Lower bounds from smaller clusters, for charges (+3, −1, −1, −2, +1) of masses (10, 3, 3, 3, 1)

Five point charges move in continuous three-dimensional space, with H = Σ pᵢ²/2mᵢ + Σᵢ<ⱼ qᵢqⱼ/rᵢⱼ and ħ = 1. Particles 1 to 5 have charges +3, −1, −1, −2, +1 and masses 10, 3, 3, 3, 1. E is the bottom of the spectrum, at zero total momentum, with identical particles symmetric in space. Labels such as 12 name groups of particles. Bound E by splitting H.

Bounds are rounded outwards (lower ones down, upper ones up). Gaps, and percentages of them, come from the printed numbers.

If H is split into pieces, E is at least the sum of their ground energies. An attraction −g/r with kinetic energy νk²/2, where the momentum k is conjugate to the separation, has the ground energy −g²/(2ν). An isolated pair has ν = 1/mᵢ + 1/mⱼ:
attracting pairs | g | ν | energy alone
12, 13 | 3 | 13/30 | −10.38
14 | 6 | 13/30 | −41.54
25, 35 | 1 | 4/3 | −0.375
45 | 2 | 4/3 | −1.5

Drop the repulsions (15, 23, 24, 34) and divide each particle's kinetic energy equally among its attractions. Rounded down, the pairs get ν₁₂ = ν₁₃ = ν₁₄ = 0.2; ν₂₅ = ν₃₅ = ν₄₅ = 0.5, so E ≥ −½[2 × 9/0.2 + 36/0.2 + 2 × 1/0.5 + 4/0.5] = −141.00. Better, particle 1 gives all to 14; 2 gives all to 12; 3 gives all to 13; 4 gives all to 14; 5 gives 0.25 to 25, 0.25 to 35 and 0.5 to 45. Then ν₁₂ = ν₁₃ = 1/3; ν₁₄ = 13/30; ν₂₅ = ν₃₅ = 0.25; ν₄₅ = 0.5, and E ≥ −½[2 × 9/(1/3) + 36/(13/30) + 2 × 1/0.25 + 4/0.5] ≥ −76.54.

At zero total momentum p₁ can be eliminated, and any combination Σcₙpₙ with cⱼ − cᵢ = 1 (and c₁ = 0) is conjugate to the separation of i and j. A semidefinite program picks
k₁₂ = p₂ + 0.107p₃ + 0.051p₄ + 0.211p₅, ν₁₂ = 0.406
k₁₃ = 0.107p₂ + p₃ + 0.051p₄ + 0.211p₅, ν₁₃ = 0.406
k₁₄ = 0.182p₂ + 0.182p₃ + p₄ + 0.262p₅, ν₁₄ = 0.429
k₂₅ = −0.142p₂ + 0.019p₃ + 0.004p₄ + 0.858p₅, ν₂₅ = 0.319
k₃₅ = 0.019p₂ − 0.142p₃ + 0.004p₄ + 0.858p₅, ν₃₅ = 0.319
k₄₅ = 0.031p₂ + 0.031p₃ − 0.04p₄ + 0.96p₅, ν₄₅ = 0.612
To three decimals, Σνk² is 0.432p₂² + 0.432p₃² + 0.432p₄² + 1.099p₅² + 0.2p₂·p₃ + 0.2p₂·p₄ + 0.2p₂·p₅ + 0.2p₃·p₄ + 0.2p₃·p₅ + 0.2p₄·p₅, and twice the kinetic energy is 0.433p₂² + 0.433p₃² + 0.433p₄² + 1.1p₅² + 0.2p₂·p₃ + 0.2p₂·p₄ + 0.2p₂·p₅ + 0.2p₃·p₄ + 0.2p₃·p₅ + 0.2p₄·p₅. Unrounded, the latter minus the former is positive semidefinite. So E ≥ −½[2 × 9/0.406 + 36/0.429 + 2 × 1/0.319 + 4/0.612] ≥ −70.53.

A triple can also keep part of a repulsion. Each takes a positive part of the kinetic form, which fixes its three ν (rounded here, with their shares of the isolated values; the rest of each is spent in triples that lack that pair). Its energy is at least inf (hφ)/φ for its Hamiltonian h and any φ > 0 (Barta). Here log φ is a polynomial of 255 terms in compactified distances, and Bernstein expansions verify the infimum. With optimized shares:
123: potential −0.72/r₁₂ − 0.72/r₁₃ + 0.77/r₂₃, with ν₁₂ = 0.1787 (41%), ν₁₃ = 0.1787 (41%), ν₂₃ = 0.1903 (29%). Its pair 12 alone would have −1.450, and the triple is above −1.476.
124 (and likewise 134): potential −2.04/r₁₂ − 2.43/r₁₄ + 2/r₂₄, with ν₁₂ = 0.1781 (41%), ν₁₄ = 0.1750 (40%), ν₂₄ = 0.2041 (31%). Its pair 14 alone would have −16.87, and the triple is above −16.964.
125 (and likewise 135): potential −0.24/r₁₂ − 0.61/r₂₅ + 0.51/r₁₅, with ν₁₂ = 0.07356 (17%), ν₂₅ = 0.43296 (32%), ν₁₅ = 0.16853 (15%). Its pair 25 alone would have −0.430, and the triple is above −0.437.
145: potential −1.14/r₁₄ − 2/r₄₅ + 1.98/r₁₅, with ν₁₄ = 0.08341 (19%), ν₄₅ = 0.25673 (19%), ν₁₅ = 0.09389 (8.5%). Its pair 14 alone would have −7.790, and the triple is above −7.840.
235: potential −0.39/r₂₅ − 0.39/r₃₅ + 0.23/r₂₃, with ν₂₅ = 0.5089 (38%), ν₃₅ = 0.5089 (38%), ν₂₃ < 0.0001. Its pair 25 alone would have −0.149, and the triple is above −0.261.
No attraction goes to 245 or 345. So E ≥ −1.476 − 2 × 16.964 − 2 × 0.437 − 7.840 − 0.261 ≥ −44.38.

From above, 300 correlated Gaussians give E ≤ −43.53, in ball arithmetic. Relative to that energy:
pieces | E ≥ | gap | seconds
pairs, equal shares | −141.00 | 224% | –
pairs, tuned shares | −76.54 | 76% | –
pairs, mixed momenta | −70.53 | 62% | 0.03
triples | −44.38 | 2.0% | 96
Thus −44.38 ≤ E ≤ −43.53, from the row for triples. Triples close 97% of the gap that pairs leave.

The rest is uncertified. The triples' own trial energies add up to −44.16, so up to about 26% of their gap comes from bounding them, and the rest from the splitting. With the repulsions dropped, the best triples would give about −70.0. In the Gaussian state the repulsion is 1.87 (15), 0.986 (23) and 8.12 (24, 34), or 41% of the pairs' gap of 27.00. Each triple's mean in that state exceeds its bound. The last column is the loss, relative to |E|, of the best splitting without that triple and its copies.
triple | mean | excess, over all copies | loss without it
123 | −1.370 | 0.106 | 2.0%
124 (×2) | −16.787 | 0.354 | 35%
125 (×2) | −0.336 | 0.202 | 1.5%
145 | −7.761 | 0.079 | 5.9%
235 | −0.157 | 0.104 | under 0.5%

The relaxations' optimal ⟨1/r⟩, beside the Gaussian state's:
pairs | coupling | pairs' optimum | triples' optimum | Gaussians
12, 13 | −3 | 7.39 | 2.3 | 2.21
14 | −6 | 14.0 | 14 | 13.7
15 | +3 | dropped | 0.41 | 0.624
23 | +1 | dropped | 0.60 | 0.986
24, 34 | +2 | dropped | 2.0 | 2.03
25, 35 | −1 | 3.13 | 0.82 | 0.685
45 | −2 | 3.27 | 0.47 | 0.624